Magnetization steps of spins 1 on a ring of 15 with second-neighbour bonds

All 15 sites have spin s = 1. H = Σ J Sᵢ·Sⱼ over 30 bonds:
J = 4 on 1–3, 1–14, 2–4, 2–15, 3–5, 4–6, 5–7, 6–8, 7–9, 8–10, 9–11, 10–12, 11–13, 12–14, 13–15
J = 1 on 1–2, 1–15, 2–3, 3–4, 4–5, 5–6, 6–7, 7–8, 8–9, 9–10, 10–11, 11–12, 12–13, 13–14, 14–15
Bound the lowest energy E(S) of each total spin. With M the total Sᶻ, which M are provably the ground state's in H − hM?

Bounds on E(S) are rounded outwards (lower ones down, upper ones up), and the largest ε is rounded up. Gaps, steps and percentages come from the printed numbers.

The polarized state has E(15) = 15×1 + 15×4 = 75. A magnon Σ uᵢS⁻ᵢ lowers this by ε if εuᵢ = Σⱼ J sⱼ(uᵢ − uⱼ). Here Σⱼ J sⱼ is 10 on every site, which leads to ε(ε − 15)²(ε² − 25ε + 145)²(ε⁴ − 35ε³ + 390ε² − 1640ε + 2245)² = 0. The largest ε is the top root of ε⁴ − 35ε³ + 390ε² − 1640ε + 2245, just under 18.0343 (2-fold). With each spin split into 2s spins 1/2, magnons are bosons whose hard cores and SᶻSᶻ repulsion (J > 0) only raise the energy, so E(15 − k) ≥ 75 − 18.0343k, and ε is the saturation field.

For S = 4, split H − 8.5M into solvable pieces and their symmetry images, whose minima add up to a lower bound. S(A) sums the spins on the sites A, and a ⊗ b → c gives the sizes of two spins and of their sum. M′ is a piece's own M:
  3.5 S₁·S₃ − 3.5M′ is least at 1 ⊗ 1 → 0: 3.5×(−2) − 3.5×0 = −7 [15 images]
  0.25 S(1,2,3)² − 0.5M′ is least at spin 0: 0.25×0 − 0.5×0 = 0 [15 images]
Bonds in several pieces get their full J: 2×0.5 = 1 on 1–2; 3.5 + 0.5 = 4 on 1–3 (and bonds equivalent by symmetry). The pieces' fields total 2×3.5 + 3×0.5 = 8.5 on every site. Subtract the squares' s(s+1) terms, 22.5. The sum is −15×7 − 22.5 = −127.5, so at M = S, E(S) ≥ −127.5 + 8.5S.

A moment bound minimizes ⟨H⟩ requiring only ⟨O†O⟩ ≥ 0 for spin polynomials O of a given degree (at degree 3, scalars and vectors on connected sites), and that S² acts as S(S+1) in the moments used. From degree 2 it also uses two facts about a sector's lowest state: ⟨[H, Sᵢ·Sⱼ×Sₖ]⟩ = 0, and ⟨[O, [H, O]]⟩ ≥ 0 for O = Σ c Sᵢ·Sⱼ. At S = 4 the sizes are 7 (<0.1 s), 231 (0.4 s) and 1164 (3 s) moments. Certified bounds on E(S), with the pieces retuned for each S:
S | multiplets | magnons ≥ | pieces ≥ | degree 1 ≥ | degree 2 ≥ | degree 3 ≥ | trial ≤
14 | 14 | 56.96 | 56.50 | 5.72 | 55.44 | 56.92 | 56.97
13 | 105 | 38.93 | 38.00 | −11.11 | 37.10 | 39.06 | 39.59
12 | 545 | 20.89 | 19.50 | −26.74 | 19.99 | 22.00 | 22.96
11 | 2170 | 2.86 | 1.00 | −41.17 | 4.11 | 6.15 | 7.41
10 | 6993 | −15.18 | −17.50 | −54.39 | −10.54 | −8.51 | −7.00
9 | 18,837 | −33.21 | −34.50 | −66.42 | −23.96 | −21.96 | −20.21
8 | 43,290 | −51.25 | −51.50 | −77.24 | −36.12 | −34.21 | −32.25
7 | 85,995 | −69.28 | −65.00 | −86.85 | −47.03 | −45.23 | −43.12
6 | 148,785 | −87.31 | −75.00 | −95.27 | −56.66 | −55.01 | −52.80
5 | 224,796 | −105.35 | −85.00 | −102.48 | −65.00 | −63.53 | −61.27
4 | 295,659 | −123.38 | −93.50 | −108.50 | −72.03 | −70.75 | −68.47
3 | 334,425 | −141.42 | −96.75 | −113.30 | −77.68 | −76.61 | −74.39
2 | 315,420 | −159.45 | −98.25 | −116.91 | −81.88 | −81.04 | −79.07
1 | 227,475 | −177.49 | −99.75 | −119.32 | −84.59 | −83.92 | −82.51
0 | 83,097 | −195.52 | −101.25 | −120.52 | −85.84 | −85.24 | −84.93

Relative to the spectrum's width, about 75 + 84.93 = 159.93, the worst gaps to the trial energies are 69% for magnons (at S = 0), 16% for pieces (at S = 4), 32% for degree 1 (at S = 14), 2.4% for degree 2 (at S = 7) and 1.4% for degree 3 (at S = 4).

M = S is lowest wherever its trial energy − hS is below the lower bound − hS′ of every other spin S′. That proves these steps below saturation:
  M = 0 between h = 0 and −83.92 + 84.93 = 1.01
  M = 14 between h = 56.97 − 39.06 = 17.91 and 75 − 56.97 = 18.03
The widest of these, at M = 0, spans 5.6% of the saturation field. The table leaves M = 1, 2, 3, 4, 5, 6, 7, 8, 9, 10, 11, 12 and 13 undecided.